Choosing moments to bound the energy of an acyclic C₁₄H₁₆ non-Kekulé diradical in the extended Hubbard model

The molecule is C₁₄H₁₆, with the SMILES [CH2]C(=C)C(=C)C=CC(=C)C(=C)C([CH2])=C. Its 14 carbons, numbered in that order, have one π orbital each, and the 13 bonds are 1–2–3, 4–5, 6–7–8–9, 10–11, 12–13, 2–4, 4–6, 8–10, 10–12 and 12–14. The Hamiltonian is H = −t Σ hᵢⱼ + U Σ nᵢ↑nᵢ↓ + V Σ (nᵢ − 1)(nⱼ − 1), where hᵢⱼ = Σσ (c†ᵢσ cⱼσ + h.c.) hops along a bond. Here t = 1, U = 4 and V = 1 on the bonds, so energies are in units of t.

E₀ is the lowest energy of this finite lattice model with 14 π electrons. Which of 11 families of constraints raise a lower bound on it most cheaply?

Bounds are rounded outwards (lower ones down, upper ones up). Unless stated otherwise, gaps and percentages come from the printed numbers.

The Hückel levels are ±2.205, ±2.017, ±1.511, ±1.072, ±0.687, ±0.404 and 0 (twice), so 14 free electrons leave an open shell, with two in the two orbitals at 0, at a total of −15.79. With the interaction, the best determinant found, with Sᶻ = 1, gives E₀ ≤ −7.315, and a matrix-product state of bond dimension 200 gives E₀ ≤ −8.472. Their difference, 1.157, serves as the correlation energy.

A ground state makes the matrix ⟨A†B⟩ positive semidefinite for A, B in any list of operators, and has ⟨A†(Σnᵢ − 14)⟩ = 0, so the least ⟨H⟩ under these conditions is a lower bound. The first list has 1, cᵢσ, nᵢ, nᵢ↑nᵢ↓, cᵢ↑cᵢ↓, the spins Sᵢ and their adjoints. Averaging over spin rotations, particle–hole conjugation and the four permutations of the atoms that preserve H leaves 320 unknown moments, and the bound is −15.793, which up to rounding is no better than dropping the interaction. No state has the optimal moments found. They make atom 2 empty, single and double with probabilities p₀ = 0.000, p₁ = 1.000 and p₂ = 0.000, for which Cauchy–Schwarz limits √(⟨h₁₂⟩² + ⟨h₂₃⟩² + ⟨h₂₄⟩²) to √(8p₁)(√p₀ + √p₂) = 0.00, yet they have √(1.323² + 1.323² + 0.696²) = 2.00.

At atom 2 the equations of motion are
  [c₂↑, H] = −c₁↑ − c₃↑ − c₄↑ + 4n₂↓c₂↑ + φc₂↑,
  [n₂↓c₂↑, H] = 4n₂↓c₂↑ + φn₂↓c₂↑ − (n₂↓c₁↑ − S⁻₂c₁↓ + c†₁↓c₂↑c₂↓) − (n₂↓c₃↑ − S⁻₂c₃↓ + c†₃↓c₂↑c₂↓) − (n₂↓c₄↑ − S⁻₂c₄↓ + c†₄↓c₂↑c₂↓),
where φ = (n₁ − 1) + (n₃ − 1) + (n₄ − 1) is the potential of the other atoms.
They suggest some of these 11 candidates, each taken together with adjoints, spin-rotated images and i ↔ j:
- Hubbard operators: nᵢ↓cᵢ↑ on the 14 atoms
- bond hops: c†ᵢσ cⱼσ′ on the 13 bonds
- bond pairs: cᵢσ cⱼσ′ on the 13 bonds
- spin-dressed electrons: Sᶻᵢcⱼ↑ + S⁻ᵢcⱼ↓ on the 13 bonds
- charge-dressed electrons: nᵢcⱼ↑ on the 13 bonds
- pair-dressed holes: c†ⱼ↓cᵢ↑cᵢ↓ on the 13 bonds
- exchange operators: Sᵢ·Sⱼ on the 13 bonds
- assisted hops: Σσ (nᵢ,−σ − ½)c†ᵢσ cⱼσ on the 13 bonds
- distant spin dressings: Sᶻᵢcₖ↑ + S⁻ᵢcₖ↓ on the 17 pairs i, k two bonds apart
- three-site density matrices: ρ ⪰ 0 on the 17 connected triples
- four-site density matrices: ρ ⪰ 0 on the 22 connected sets of four

Each round tries every candidate left. The table gives the share of the remaining gap that it closes, and in brackets the moments that it adds. Of those that close at least 2% and a third of the round's largest share, the best per added moment is kept. A row ends when its family is kept, and too large means over 3500 moments. We stop after six rounds. Figures for sets whose bounds aren't printed use unrounded values.

candidate | round 1 | round 2 | round 3 | round 4 | round 5 | round 6
Hubbard operators | 62% (98)
bond hops | 86% (325) | 65% (325)
bond pairs | 38% (114) | 0% (114) | 13% (84)
spin-dressed electrons | 0% (222) | 19% (323) | 35% (308) | 46% (308)
charge-dressed electrons | 55% (222) | 63% (323) | 13% (308) | 6% (308) | 19% (476) | 26% (420)
pair-dressed holes | 39% (198) | 3% (310) | 5% (280) | 4% (280) | 7% (476) | 6% (420)
exchange operators | 0% (169) | 0% (169) | 1% (281) | 0% (281) | 0.3% (253) | 1% (210)
assisted hops | 38% (659) | 2% (648) | 11% (618) | 12% (618) | 14% (618) | 21% (504)
distant spin dressings | 0% (322) | 19% (462) | 17% (462) | 18% (462) | 26% (692) | 14% (692)
three-site density matrices | 67% (525) | 52% (486) | 32% (413) | 23% (413) | 32% (357)
four-site density matrices | too large | too large | too large | too large | too large | too large

round | added | moments | largest block | seconds for the kept set | E₀ ≥ | gap/correlation energy
1 | Hubbard operators | 418 | 24 | 0.2 | −11.275 | 242%
2 | bond hops | 743 | 24 | 0.8 | −9.449 | 84%
3 | bond pairs | 827 | 24 | 0.9 | −9.319 | 73%
4 | spin-dressed electrons | 1135 | 46 | 1.6 | −8.929 | 39%
5 | three-site density matrices | 1492 | 46 | 4.5 | −8.781 | 27%
6 | charge-dressed electrons | 1912 | 68 | 6.8 | −8.702 | 20%

The spin-dressed electrons work together with the Hubbard operators: they raise the bound by under 0.001 in round 1, but by 0.527 in round 2. Once the bond hops are in, the gain from charge-dressed electrons falls from 1.778 to 0.124. Leaving one family out of the final set multiplies its gap by 1.41 (Hubbard operators), 1.12 (bond hops), 1.00 (bond pairs), 2.5 (spin-dressed electrons), 1.61 (three-site density matrices) and 1.34 (charge-dressed electrons).

Here are some uncertified moments of the optima found, beside the symmetry-averaged trial state's. Some spin correlations are left out.

moment | round 1 | round 2 | round 6 | trial state
⟨n₁↑n₁↓⟩ | 0.071 | 0.071 | 0.072 | 0.072
⟨n₂↑n₂↓⟩ | 0.171 | 0.139 | 0.147 | 0.146
⟨n₄↑n₄↓⟩ | 0.172 | 0.134 | 0.145 | 0.143
⟨n₅↑n₅↓⟩ | 0.091 | 0.083 | 0.088 | 0.096
⟨n₆↑n₆↓⟩ | 0.142 | 0.114 | 0.123 | 0.125
⟨h₁₂⟩ | 1.210 | 1.126 | 1.090 | 1.098
⟨h₂₄⟩ | 0.762 | 0.805 | 0.679 | 0.606
⟨h₄₅⟩ | 1.353 | 1.249 | 1.288 | 1.377
⟨h₄₆⟩ | 0.989 | 0.936 | 0.828 | 0.725
⟨h₆₇⟩ | 1.334 | 1.254 | 1.323 | 1.374
⟨S₁·S₂⟩ | – | – | −0.321 | −0.325
⟨S₂·S₄⟩ | – | – | −0.122 | −0.090
⟨S₄·S₅⟩ | – | – | −0.411 | −0.452
⟨S₄·S₆⟩ | – | – | −0.181 | −0.136

The mean occupations per one-electron orbital, each rounded on its own, are:

level | round 1 | round 2 | round 6 | trial state
−2.205 | 1.982 | 1.946 | 1.905 | 1.895
−2.017 | 1.976 | 1.933 | 1.894 | 1.879
−1.511 | 1.948 | 1.895 | 1.856 | 1.841
−1.072 | 1.898 | 1.830 | 1.794 | 1.785
−0.687 | 1.776 | 1.718 | 1.708 | 1.719
−0.404 | 1.563 | 1.551 | 1.575 | 1.635
0.000 | 1.000 | 1.000 | 1.000 | 1.000
0.404 | 0.437 | 0.449 | 0.425 | 0.366
0.687 | 0.224 | 0.282 | 0.292 | 0.281
1.072 | 0.102 | 0.170 | 0.206 | 0.215
1.511 | 0.052 | 0.105 | 0.144 | 0.159
2.017 | 0.024 | 0.067 | 0.106 | 0.121
2.205 | 0.018 | 0.054 | 0.095 | 0.105

With the multipliers checked in interval arithmetic, the families kept give −8.702 ≤ E₀ ≤ −8.472. For other values of V, here is the bracket with the first list and Hubbard operators, and the share of it that one more family closes. Families that would need 1800 moments or more in the original model are left out.

V | 0 | 0.5 | 2 | 4
E₀ ≤ | −7.229 | −7.804 | −10.281 | −23.438
E₀ ≥ | −8.486 | −9.724 | −16.007 | −30.815
bond hops | 12% | 47% | 80% | 57%
bond pairs | 0% | 0% | 0% | 0%
spin-dressed electrons | 59% | 34% | 9% | 2%
charge-dressed electrons | 18% | 48% | 73% | 58%
pair-dressed holes | 8% | 5% | 3% | 2%
exchange operators | 0% | 0% | 0% | 0%
assisted hops | 0% | 2% | 7% | 2%
distant spin dressings | 37% | 26% | 5% | 1%
three-site density matrices | 28% | 44% | 57% | 45%